Finite-size gap criteria for a 5-state chain with a matrix-product ground state

On an infinite chain with the states |0⟩, |1⟩, |2⟩, |3⟩, |4⟩, Ω has amplitudes ⋯A(s₁)A(s₂)⋯, where
A(0) = [[0,0,0], [0,0,0], [1,0,0]]
A(1) = [[0,2,0], [0,0,−1], [0,0,0]]
A(2) = [[0,0,2], [0,0,0], [0,0,0]]
A(3) = [[2,0,0], [0,1,0], [0,0,−2]]
A(4) = [[0,0,0], [2,0,0], [0,2,0]]
In H = Σhᵢ, each h projects 2 adjacent sites on the kernel of their density matrix in Ω. Bound the bulk gap Δ.

All bounds are rounded outwards (lower ones down, upper ones up). The percentage width comes from the printed bounds.

The entries of A(s₁)A(s₂) give the 2-site states that occur in Ω:
(1,1): 4|14⟩ + 2|20⟩ + 4|33⟩
(1,2): 2|13⟩ + 4|24⟩ + 4|31⟩
(1,3): −2|11⟩ − 4|23⟩ + 4|32⟩
(2,1): −|10⟩ + 2|34⟩ + 4|43⟩
(2,2): −2|14⟩ + |33⟩ + 4|41⟩
(2,3): 2|13⟩ − |31⟩ + 4|42⟩
(3,1): 2|03⟩ − 2|30⟩ + 4|44⟩
(3,2): 2|01⟩ − 4|34⟩ + 2|43⟩
(3,3): 2|02⟩ + 4|33⟩ − 2|41⟩
They span 9 of 25 dimensions. Products of length 2 span all 3×3 matrices and 3 sites have exactly 9 zero-energy states. So on any longer stretch those differ only by their end indices, and Ω is the infinite chain's only one. The range of h is the orthogonal complement, spanned by these orthogonal vectors (squared norms in brackets):
φ₁ = |00⟩ (1); φ₂ = |04⟩ (1); φ₃ = |12⟩ (1); φ₄ = |21⟩ (1); φ₅ = |22⟩ (1); φ₆ = |40⟩ (1)
φ₇ = 2|01⟩ + 2|10⟩ + |34⟩ (9); φ₈ = 7|01⟩ − 8|10⟩ + 2|34⟩ − 3|43⟩ (126)
φ₉ = |02⟩ + 2|14⟩ − 4|20⟩ + |41⟩ (22); φ₁₀ = 5|02⟩ + |14⟩ + 2|20⟩ − 2|33⟩ + |41⟩ (35)
φ₁₁ = |03⟩ + |30⟩ (2); φ₁₂ = |03⟩ − |30⟩ − |44⟩ (3)
φ₁₃ = |23⟩ + |32⟩ (2); φ₁₄ = 4|11⟩ − |23⟩ + |32⟩ (18)
φ₁₅ = 2|13⟩ − |24⟩ − |42⟩ (6); φ₁₆ = 2|13⟩ + 7|24⟩ − 8|31⟩ − 3|42⟩ (126)

H² is H plus anticommutators, and only those of overlapping terms can be negative. Projectors obey {h₁,h₂} ≥ −c(h₁ + h₂), where c² is the largest eigenvalue x < 1 of h₁h₂. Its distinct blocks with such an x above 0, with the inner products of the unnormalized vectors:
φ₁|1⟩, φ₂|3⟩, φ₆|3⟩, φ₇|0⟩, φ₈|0⟩, φ₁₁|4⟩, φ₁₂|4⟩ against |1⟩φ₁, |3⟩φ₂, |3⟩φ₆, |0⟩φ₇, |0⟩φ₈, |4⟩φ₁₁, |4⟩φ₁₂: [[0,0,0,2,7,0,0], [0,0,0,0,−3,0,0], [0,0,0,0,0,1,1], [2,0,1,4,−16,0,0], [−8,0,2,14,−56,−3,3], [0,1,0,1,2,0,0], [0,−1,0,1,2,0,1]]; (x − 1)⁴(142884x³ − 107163x² + 3429x − 16) = 0; x = 0.717
On the 15 states connected to |002⟩ h₁ and h₂ have ranks 9 and 9; x = 0.822
φ₁|3⟩, φ₂|4⟩, φ₁₁|0⟩, φ₁₂|0⟩ against |3⟩φ₁, |4⟩φ₆, |0⟩φ₁₁, |0⟩φ₁₂: [[0,0,1,1], [0,0,0,−1], [1,0,1,−1], [−1,−1,1,−1]]; (36x − 1)(x − 1)³ = 0; x = 1/36
On the 19 states connected to |011⟩ h₁ and h₂ have ranks 10 and 10; x = 0.828
On the 18 states connected to |012⟩ h₁ and h₂ have ranks 10 and 10; x = 0.879
On the 18 states connected to |013⟩ h₁ and h₂ have ranks 10 and 10; x = 0.850
On the 15 states connected to |022⟩ h₁ and h₂ have ranks 9 and 9; x = 0.560
φ₃|3⟩, φ₄|3⟩, φ₅|4⟩, φ₁₃|1⟩, φ₁₄|1⟩, φ₁₅|2⟩, φ₁₆|2⟩ against |3⟩φ₃, |3⟩φ₄, |4⟩φ₅, |1⟩φ₁₃, |1⟩φ₁₄, |2⟩φ₁₅, |2⟩φ₁₆: [[0,0,0,1,−1,0,0], [0,0,0,0,0,2,2], [0,0,0,0,0,−1,7], [0,1,0,0,0,0,−8], [0,1,0,0,16,0,8], [0,0,−1,2,2,1,3], [−8,0,−3,2,2,−7,−21]]; (x − 1)⁴(2893401x³ − 2036097x² + 361296x − 16384) = 0; x = 0.458
φ₄|1⟩, φ₅|3⟩, φ₁₃|2⟩, φ₁₄|2⟩ against |1⟩φ₃, |3⟩φ₅, |2⟩φ₁₃, |2⟩φ₁₄: [[0,0,0,4], [0,0,1,−1], [0,1,1,1], [4,1,−1,−1]]; (81x − 16)(x − 1)³ = 0; x = 16/81
So c ≤ 0.938: H² ≥ (1 − 2c)H has coefficient −0.876 and fails.

Finite-size criteria. Let εₘ be the least nonzero level of m consecutive terms. Here ε₄ ≥ 0.0804, so for weights wⱼ the translates of (Σwⱼhⱼ)² sum to at least ε₄(Σwⱼ)²H/4, by Cauchy–Schwarz. That sum counts the products of terms n apart with weight qₙ = Σwⱼwⱼ₊ₙ. Compared with q₁H², it lacks only products of commuting terms, which are ≥ 0, and h² = h bounds its excess.
Knabe's flat weights: w = (1, 1, 1, 1), q = (4, 3, 2, 1), so 3H² + H ≥ (4²/4)·0.0804H, which is empty unless ε₄ > 1/4.
Gosset and Mozgunov's j(m + 1 − j): w = (2, 3, 3, 2), q = (26, 21, 12, 4), so 21H² + 5H ≥ (10²/4)·0.0804H, which is empty unless ε₄ > 1/5.

The transfer map E(X) = ΣA(s)XA(s)ᵀ is [[4,4,4], [4,1,1], [1,4,4]] on X₁₁,X₂₂,X₃₃, [[2,−2], [4,−2]] on X₁₂,X₂₃ (likewise transposed) and −4 on X₁₃ (likewise transposed). From (x + 4)²x²(x − 9)(x² + 4)² = 0 its top eigenvalue is λ = 9, with left eigenvector L = diag(1, 1, 1) and right R = diag(12, 7, 8). The next in modulus is −4, so the correlation length is 1.23.

Upper bound. Superpose, with phases zˣ = e^(ikx), the states in which site x has B in place of A, where B(0) = e₃₃, B(1) = 0, B(2) = 0, B(3) = 4e₁₃, B(4) = 3e₂₃ in matrix units eᵢⱼ. A term of H feels only the copies with B under it, and each φ with N ≠ 0 contributes:
φ | N = ⟨φ|BA + zAB⟩ | tr(N†LNR)/‖φ‖²
φ₁ | e₃₁ | 12
φ₂ | 2e₃₂ | 28
φ₆ | 3e₂₁ | 108
φ₇ | 8e₁₂ + ze₂₃ | 152/3
φ₈ | 16e₁₂ + (18−10z)e₂₃ | 288/7 − (160/7) cos k
φ₉ | 4ze₁₃ | 64/11
φ₁₀ | (16−6z)e₁₃ | 2336/35 − (1536/35) cos k
φ₁₁ | 4e₁₁ + (−2+2z)e₃₃ | 128 − 32 cos k
φ₁₂ | −4e₁₁ − 6e₂₂ − 2e₃₃ | 476/3
The sum 599.04 − (3456/35) cos k, over λ²tr(LR) = 2187, is the energy per site: 0.3191 at k = π. Copies 0,1,2,3 sites apart overlap by 208/243, −320/729, 0.195, −0.0867, and the Fourier sum of all overlaps is the squared norm per site, 592/243. So Δ ≤ 0.131. The single mode Σₓe^(ikx)(Oₓ − ⟨O⟩)Ω with O = |3⟩⟨2| and k = π gives 0.201. Optimizing B on 1, 2, 3 sites (36, 180, 900 parameters, 7 s) gives Δ ≤ 0.125, 0.111, 0.109 at k = π.

The lower bounds from each length follow, but no length makes a finite-size criterion positive. A semidefinite program also finds a γ for which H² − γH splits into positive m-term pieces and positive distant products, so Δ ≥ γ.
m | largest matrix | εₘ ≥ | unknowns in the program | γ | seconds
2 | 19 | 0.0622 | 21 | fails (≈ −0.45) | 0.06
3 | 85 | 0.0767 | 768 | 0.0773 | 0.7
4 | 381 | 0.0804 | – | not run | 0.5

So 0.0773 ≤ Δ ≤ 0.109, a width of 29% of the upper bound.

Multiplying A(2) by t and rebuilding h gives these brackets, from γ on 3 terms and B on 2 sites:
t | correlation length | Δ
1/3 | 1.55 | 0 to 0.0517
1/2 | 1.47 | 0.00857 to 0.0648
1 | 1.23 | 0.0773 to 0.111
2 | 0.953 | 0.0901 to 0.137
3 | 1.17 | 0.0579 to 0.0933